Anticommuting sets for the cluster model in a field on a graph of six sites and six bonds

Each site has a spin ½ with Pauli matrices X, Y, Z, and a string is a product of these. Enclose the lowest eigenvalue E₀ of
  (a) H = −2X₁Z₂Z₃ − Z₁X₂Z₄ − 2Z₁X₃Z₅ − Z₂X₄Z₅Z₆ − Z₃Z₄X₅ − Z₄X₆ − 3X₁ − 3X₂ − 3X₃ − X₄ − 3X₅ − X₆
  (b) H = −4X₁Z₂Z₃ − 2Z₁X₂Z₄ − Z₁X₃Z₅ − 2Z₂X₄Z₅Z₆ − 2Z₃Z₄X₅ − Z₄X₆ − 3Y₁ − 3Y₂ − 3Y₃ − 2Y₄ − Y₅ − 2Y₆

Bounds are rounded outwards (lower ones down, upper ones up). Percentages come from the rounded numbers as printed.

(a) Giving each term its own lowest eigenvalue, E₀ ≥ −22. These terms anticommute:
  X₁Z₂Z₃ with X₂, X₃
  Z₁X₂Z₄ with X₁, X₄
  Z₁X₃Z₅ with X₁, X₅
  Z₂X₄Z₅Z₆ with X₂, X₅, X₆
  Z₃Z₄X₅ with X₃, X₄
  Z₄X₆ with X₄
A sum Σ aP of mutually anticommuting strings squares to Σ a², so it is at least −√(Σ a²). Splitting the terms into such groups,
  −3X₁ − Z₁X₂Z₄ ≥ −√(9 + 1) = −√10
  −3X₂ − 2X₁Z₂Z₃ ≥ −√(9 + 4) = −√13
  −3X₃ − Z₃Z₄X₅ ≥ −√(9 + 1) = −√10
  −X₄ − Z₄X₆ ≥ −√(1 + 1) = −√2
  −3X₅ − 2Z₁X₃Z₅ ≥ −√(9 + 4) = −√13
  −X₆ − Z₂X₄Z₅Z₆ ≥ −√(1 + 1) = −√2
and E₀ ≥ −2√2 − 2√10 − 2√13 ≥ −16.3641.

Putting a = ⟨P⟩ gives Σ⟨P⟩² ≤ 1 on any such set. These inequalities can be added with weights, even where the sets overlap. The weighted sets
  6 × {X₁Z₂Z₃, X₂}
  3 × {X₁Z₂Z₃, X₃}
  4 × {Z₁X₂Z₄, X₁}
  4 × {Z₃Z₄X₅, X₃}
  3 × {Z₁X₃Z₅, X₁}
  6 × {Z₁X₃Z₅, X₅}
  3 × {Z₄X₆, X₄}
  1 × {Z₂X₄Z₅Z₆, X₂}
  1 × {Z₂X₄Z₅Z₆, X₅}
  2 × {Z₂X₄Z₅Z₆, X₆}
add up to 9⟨X₁Z₂Z₃⟩² + 4⟨Z₁X₂Z₄⟩² + 9⟨Z₁X₃Z₅⟩² + 4⟨Z₂X₄Z₅Z₆⟩² + 4⟨Z₃Z₄X₅⟩² + 3⟨Z₄X₆⟩² + 7⟨X₁⟩² + 7⟨X₂⟩² + 7⟨X₃⟩² + 3⟨X₄⟩² + 7⟨X₅⟩² + 2⟨X₆⟩² ≤ 33. By Cauchy–Schwarz, with each squared coupling divided by its coefficient in that sum,
  ⟨H⟩² ≤ 33·(4/9 + 1/4 + 4/9 + 1/4 + 1/4 + 1/3 + 9/7 + 9/7 + 9/7 + 1/3 + 9/7 + 1/2) = 22033/84,
so E₀ ≥ −16.1957.

For an upper bound, start from the state with X₁ = X₂ = X₃ = Z₄ = X₅ = X₆ = 1. With c = cos θ and s = sin θ, U = exp(iθG/2) has U†PU = cP + i·sPG if P anticommutes with G. Apply U in turn for
  G = Y₄X₆, c₁ = 21/29, s₁ = −20/29
  G = Z₁X₃Y₅, c₂ = 24/25, s₂ = 7/25
  G = X₁Z₂Y₃, c₃ = 24/25, s₃ = 7/25
Only products of the fixed strings have nonzero means in the starting state, so ⟨X₁Z₂Z₃⟩ = s₃ = 7/25, ⟨Z₁X₂Z₄⟩ = ⟨Z₂X₄Z₅Z₆⟩ = ⟨Z₃Z₄X₅⟩ = 0, ⟨Z₁X₃Z₅⟩ = s₂ = 7/25, ⟨Z₄X₆⟩ = c₁ = 21/29, ⟨X₁⟩ = ⟨X₅⟩ = c₂ = 24/25, ⟨X₂⟩ = ⟨X₃⟩ = c₃ = 24/25, ⟨X₄⟩ = −s₁ = 20/29, ⟨X₆⟩ = 1. This gives ⟨H⟩ = −2·(7/25) − 2·(7/25) − 21/29 − 3·(24/25) − 3·(24/25) − 3·(24/25) − 20/29 − 3·(24/25) − 1 ≤ −15.0537.

Hence −16.1957 ≤ E₀ ≤ −15.0537, a gap of 7.6% of the trial energy's depth below the spectrum's mean (at 0). Numerically (uncertified) E₀ ≈ −15.4535, so the lower bound has 65% of the slack. In the numerical ground state the sets have Σ⟨P⟩² ≈ 0.97, 0.93, 0.91, 0.91, 0.93, 0.97, 0.95, 0.88, 0.88, 1.00. Equality in the bound would need, among other things, ⟨Z₂X₄Z₅Z₆⟩ ≈ 0.51, ⟨X₁Z₂Z₃⟩ ≈ 0.45 and ⟨Z₁X₃Z₅⟩ ≈ 0.45, where that state has 0.16, 0.34 and 0.34.

(b) Term by term, E₀ ≥ −26. These terms anticommute:
  X₁Z₂Z₃ with Y₁, Y₂, Y₃
  Z₁X₂Z₄ with Y₁, Y₂, Y₄
  Z₁X₃Z₅ with Y₁, Y₃, Y₅
  Z₂X₄Z₅Z₆ with Y₂, Y₄, Y₅, Y₆
  Z₃Z₄X₅ with Y₃, Y₄, Y₅
  Z₄X₆ with Y₄, Y₆
Grouping the terms,
  −3Y₁ − 4X₁Z₂Z₃ ≥ −√(9 + 16) = −5
  −3Y₂ − 2Z₁X₂Z₄ ≥ −√(9 + 4) = −√13
  −3Y₃ − 2Z₃Z₄X₅ ≥ −√(9 + 4) = −√13
  −2Y₄ − Z₄X₆ ≥ −√(4 + 1) = −√5
  −Z₁X₃Z₅ − Y₅ ≥ −√(1 + 1) = −√2
  −2Z₂X₄Z₅Z₆ − 2Y₆ ≥ −√(4 + 4) = −2√2
and E₀ ≥ −5 − 3√2 − √5 − 2√13 ≥ −18.6899.

The weighted sets
  6 × {X₁Z₂Z₃, Y₁}
  3 × {X₁Z₂Z₃, Y₂}
  3 × {Z₁X₂Z₄, Y₂}
  2 × {Z₁X₂Z₄, Y₄}
  5 × {Z₃Z₄X₅, Y₃}
  1 × {Z₁X₃Z₅, Y₃}
  1 × {Z₁X₃Z₅, Y₅}
  2 × {Z₄X₆, Y₄}
  1 × {Z₂X₄Z₅Z₆, Y₅}
  4 × {Z₂X₄Z₅Z₆, Y₆}
add up to 9⟨X₁Z₂Z₃⟩² + 5⟨Z₁X₂Z₄⟩² + 2⟨Z₁X₃Z₅⟩² + 5⟨Z₂X₄Z₅Z₆⟩² + 5⟨Z₃Z₄X₅⟩² + 2⟨Z₄X₆⟩² + 6⟨Y₁⟩² + 6⟨Y₂⟩² + 6⟨Y₃⟩² + 4⟨Y₄⟩² + 2⟨Y₅⟩² + 4⟨Y₆⟩² ≤ 28. By Cauchy–Schwarz,
  ⟨H⟩² ≤ 28·(16/9 + 4/5 + 1/2 + 4/5 + 4/5 + 1/2 + 9/6 + 9/6 + 9/6 + 4/4 + 1/2 + 4/4) = 15344/45,
so E₀ ≥ −18.4656.

For an upper bound, start from the state with Y₁ = Y₂ = Y₃ = Y₄ = Y₅ = Y₆ = 1. Apply U in turn for
  G = X₁X₂Z₃, c₁ = 12/13, s₁ = −5/13
  G = Z₃X₄X₅, c₂ = 12/13, s₂ = −5/13
  G = Z₂X₄Z₅X₆, c₃ = 24/25, s₃ = −7/25
  G = X₁X₂Z₄, c₄ = 40/41, s₄ = −9/41
Then ⟨X₁Z₂Z₃⟩ = −s₁c₄ = 200/533, ⟨Z₁X₂Z₄⟩ = −c₁s₄ = 108/533, ⟨Z₁X₃Z₅⟩ = ⟨Z₄X₆⟩ = 0, ⟨Z₂X₄Z₅Z₆⟩ = −s₃ = 7/25, ⟨Z₃Z₄X₅⟩ = −s₂ = 5/13, ⟨Y₁⟩ = c₁c₄ = 480/533, ⟨Y₂⟩ = c₁c₃c₄ = 2304/2665, ⟨Y₃⟩ = c₁c₂ = 144/169, ⟨Y₄⟩ = c₂c₃c₄ = 2304/2665, ⟨Y₅⟩ = c₂c₃ = 288/325, ⟨Y₆⟩ = c₃ = 24/25. This gives ⟨H⟩ = −4·(200/533) − 2·(108/533) − 2·(7/25) − 2·(5/13) − 3·(480/533) − 3·(2304/2665) − 3·(144/169) − 2·(2304/2665) − 288/325 − 2·(24/25) ≤ −15.6221.

Hence −18.4656 ≤ E₀ ≤ −15.6221, a gap of 18% of the trial energy's depth below the spectrum's mean (at 0). Numerically E₀ ≈ −16.2919, so the lower bound has 76% of the slack. In the ground state the sets have Σ⟨P⟩² ≈ 0.89, 0.84, 0.75, 0.73, 0.80, 0.70, 0.62, 0.71, 0.63, 0.89. Equality in the bound would need, among other things, ⟨X₁Z₂Z₃⟩ ≈ 0.67, ⟨Z₂X₄Z₅Z₆⟩ ≈ 0.61 and ⟨Z₁X₃Z₅⟩ ≈ 0.76, where that state has 0.54, 0.40 and 0.38.